Gap at charge neutrality in the continuum model of graphene twisted by 1.1°, with a sublattice mass

Write wave vectors in the basis of two unit moiré reciprocal vectors, the second 60° anticlockwise of the first, so that G has integer entries and K = (1/3, 1/3). In one valley and in meV, layer 1 has 330 σ·p + 15 σz with p = k + G + K, and layer 2 has 330 σ·p with p = k + G − K. Tunnelling from 2 to 1 is T = Σ (120 σ·n) exp(iq·r), over q = (−1/3, −1/3), (2/3, −1/3), (−1/3, 2/3), where n is q's direction turned anticlockwise by 90°. Number the bands in order as …, −1, 1, …, continuing from the bare cones. Bound Δ = min E₁(k) − max E₋₁(k).

Bounds, including those on ‖W‖ and |k| below, are rounded outwards (lower ones down, upper ones up). Percentages and bounds on Δ come from the printed numbers.

T has two off-diagonal entries, each 120 times a sum of three phases. So W, which is all of H but the kinetic term, has ‖W‖ ≤ 3×120 + 15 = 375.

H has no lowest level, so a truncated matrix A gives no bound by itself. In the window |E| < 15, and for |k| ≤ 0.578, an omitted wave keeps a margin d = 330(|G ± K| − 0.578) − 375 − 15. If every d is positive, the omitted block of H − E has an inverse between ±1/d, even while W is being switched on. So by the Schur complement, with N states kept, bands −1 and 1 lie between levels N/2 and N/2 + 1 of A − R and the same levels of A + R, where R = Σ W|p⟩⟨p|W/d over the omitted states. A bound counts only if it falls inside the window. Where a coarse search puts the edges:

states | least d | E₋₁ at K, in A | certified | E₁ at K, in A | certified
24 | 330(√(7/3) − 0.578) − 390 ≈ −77 | −7.63 | no bound | 7.63 | no bound
48 | 330(√(13/3) − 0.578) − 390 ≈ 106 | −7.36 | [−15, 1] | 7.36 | [−1, 15]
108 | 330(√(25/3) − 0.578) − 390 ≈ 372 | −7.433 | [−7.440, −7.426] | 7.433 | [7.426, 7.440]

In A, E₋₁ is too low with 24 states and too high with 48 states, and E₁ is too low with 48 states and too high with 24 states. Threefold rotations leave 1/3 of the zone, a polygon with corners Γ = (0, 0), M′ = (1/2, −1/2), M = (0, 1/2), K′ = (2/3, −1/3) and K = (1/3, 1/3).

k | bare cones | E₋₁ | E₁
Γ | −191, 191 | [−13.0, −12.9] | [12.9, 13.0]
M′ | −95, 95 | [−8.6, −8.5] | [8.5, 8.6]
K | 0, 0 | [−7.5, −7.4] | [7.4, 7.5]
K′ | 0, 0 | [−7.6, −7.5] | [7.5, 7.6]

A is affine in k. On a triangle, the top Ritz value of A + R in the centre's states up to band −1 is convex, and so greatest at a corner. Six triangles give 19.3, as the two worst cells each keep the better bound that the same test gave on a larger cell, from which they were cut. That isn't inside the window, so it's no bound:

corners | top Ritz value there | bound kept from a larger cell
Γ, M, (1/6, 1/6) | 7.9, 9.3, −6.7 | –
Γ, (1/3, −1/6), K | 7.9, 1.3, 23.4 | 19.3 on Γ, K′, K
Γ, M′, (1/3, −1/6) | 7.9, 9.3, −6.7 | –
(1/6, 1/6), M, K | −2.1, −1.9, −0.4 | –
(1/3, −1/6), M′, K′ | −2.0, −1.9, −0.5 | –
(1/3, −1/6), K′, K | 0.3, 8.1, 19.7 | 19.3 on Γ, K′, K

For E₁, add to A − R a large multiple of the projector on the centre's states up to band −1. By its rank, the least eigenvalue is still at most the level that bounds E₁. That is concave, and so least at a corner. Six triangles give −19.6, as the two worst cells each keep the better bound that the same test gave on a larger cell, from which they were cut. That isn't inside the window, so it's no bound:

corners | least eigenvalue there | bound kept from a larger cell
Γ, M, (1/6, 1/6) | −8.0, −9.5, 6.7 | –
Γ, (1/3, −1/6), K | −8.0, −1.4, −23.6 | −19.6 on Γ, K′, K
Γ, M′, (1/3, −1/6) | −8.0, −9.5, 6.7 | –
(1/6, 1/6), M, K | 2.1, 1.8, 0.3 | –
(1/3, −1/6), M′, K′ | 2.0, 1.8, 0.4 | –
(1/3, −1/6), K′, K | −0.4, −8.2, −19.9 | −19.6 on Γ, K′, K

Conversely, E₋₁ ≥ −7.440 at K and E₁ ≤ 7.440 there too, so Δ ≤ 14.880. The slack is the distance to that, as a share of its size. Now bisect the worst cell repeatedly, each half keeping its parent's bound if that is better.

triangles | max E₋₁ ≤ | min E₁ ≥ | Δ ≥ | slack | time
6 + 6 | no bound | no bound | – | – | 0.2 s
24 + 24 | −0.6 | 0.5 | 1.1 | 93% | 0.98 s
100 + 100 | −6.8 | 6.8 | 13.6 | 8.6% | 4.6 s
400 + 400 | −7.426 | 7.426 | 14.852 | 0.19% | 20 s

So 14.852 ≤ Δ ≤ 14.880 meV. The cells that could still hold the edges are too spread out to locate them.